The Neumann gap of a polyomino of 16 squares

· · · · A ·
· · B C D E
F · G · · ·
H I J K L ·
M · N O · ·
P · · · · ·

With ∂ψ/∂n = 0 on the boundary of these 16 unit squares, the continuum −∇² has λ₁ = 0. Bound λ₂. How good are the upper bounds from its area and moments?

Bounds are rounded outwards (lower ones down, upper ones up). Widths and ratios come from the printed bounds.

Let m be the mean of ψ on a square. Over adjacent pairs, Σ(m − m′)² ≤ ∫|∇ψ|², and the variance within the squares is at most ∫|∇ψ|²/π². Adding the variances between and within them gives 1/λ₂ ≤ 1/a + 1/π², where a is the gap of the squares' graph Laplacian.

Dropping NO leaves a tree. Join every pair of squares by its path. By Cauchy–Schwarz, 16/a is at most the largest total length of the paths through one link.

link | smaller side | sizes | each side's summed distances to it | total length
GJ | ABCDEG | 6, 10 | 14, 19 | 6×10 + 10×14 + 6×19 = 314
BG | ABCDE | 5, 11 | 9, 29 | 5×11 + 11×9 + 5×29 = 299
IJ | FHIMP | 5, 11 | 8, 26 | 5×11 + 11×8 + 5×26 = 273
BC | ACDE | 4, 12 | 5, 40 | 4×12 + 12×5 + 4×40 = 268
HI | FHMP | 4, 12 | 4, 37 | 4×12 + 12×4 + 4×37 = 244
CD | ADE | 3, 13 | 2, 52 | 3×13 + 13×2 + 3×52 = 221
JK | KLO | 3, 13 | 2, 34 | 3×13 + 13×2 + 3×34 = 167
HM | MP | 2, 14 | 1, 50 | 2×14 + 14×1 + 2×50 = 142
AD | A | 1, 15 | 0, 66 | 15 + 66 = 81
DE | E | 1, 15 | 0, 66 | 15 + 66 = 81
MP | P | 1, 15 | 0, 64 | 15 + 64 = 79
FH | F | 1, 15 | 0, 52 | 15 + 52 = 67
KL | L | 1, 15 | 0, 48 | 15 + 48 = 63
KO | O | 1, 15 | 0, 48 | 15 + 48 = 63
JN | N | 1, 15 | 0, 38 | 15 + 38 = 53

So a ≥ 8/157 and λ₂ ≥ 0.0506. The full Laplacian has the diagonal (1, 2, 2, 3, 1, 1, 2, 3, 2, 4, 3, 1, 2, 2, 2, 1). With 0.0739 taken off it, the pivots are 0.926, 1.93, 1.41, 1.14, 0.045, 0.926, −1.23, 1.85, 1.38, 4.02, 2.68, 0.553, 1.13, 1.63, 0.467, 0.00035. Only G's is negative, so a > 0.0739 and λ₂ ≥ 0.0733. From above, try a bilinear ψ with these corner values:

  ·   ·   ·   ·  21  20   ·
  ·   ·   9  11  18  21  22
−12 −12   5   8  17  21  22
−12 −11  −3  −2  −5  −5   ·
−13 −11  −6  −5  −5  −5   ·
−15 −15  −6  −6  −5   ·   ·
−16 −15   ·   ·   ·   ·   ·

Summed from A to P, ∫|∇ψ|² = (28 + 112 + 412 + 76 + 6 + 4 + 514 + 16 + 276 + 60 + 36 + 0 + 64 + 4 + 4 + 4)/6 = 808/3, ∫ψ² = (14410 + 2506 + 6766 + 13378 + 16644 + 4972 + 400 + 4978 + 2298 + 606 + 666 + 900 + 6592 + 1192 + 994 + 8374)/36 = 21419/9 and ∫ψ = 1/4. Without its mean, ψ gives λ₂ ≤ 0.114. On triangles of diameter h, Crouzeix–Raviart elements with Liu's correction, and conforming linear ones, give these lower and upper bounds:

h | edges | lower | upper | width/upper | time
1 | 112 | 0.084 | 0.114 | 26% | 6 ms
1/2 | 416 | 0.090 | 0.103 | 13% | 10 ms
1/4 | 1600 | 0.0938 | 0.0983 | 4.6% | 20 ms
1/8 | 6272 | 0.0950 | 0.0969 | 2.0% | 0.2 s (also bounding λ₃ to λ₆)

From the picture's lower left corner, the centroid is (43/16, 3), the variances of x and y are 2005/768 and 47/24, and their covariance is 39/32. So 4x + 3y, less its mean, gives λ₂ ≤ 0.283, which is 2.9 times the table's 0.0969. The disc of equal area (Szegő–Weinberger) gives 1.8412²π/16 ≤ 0.666, or 6.9 times.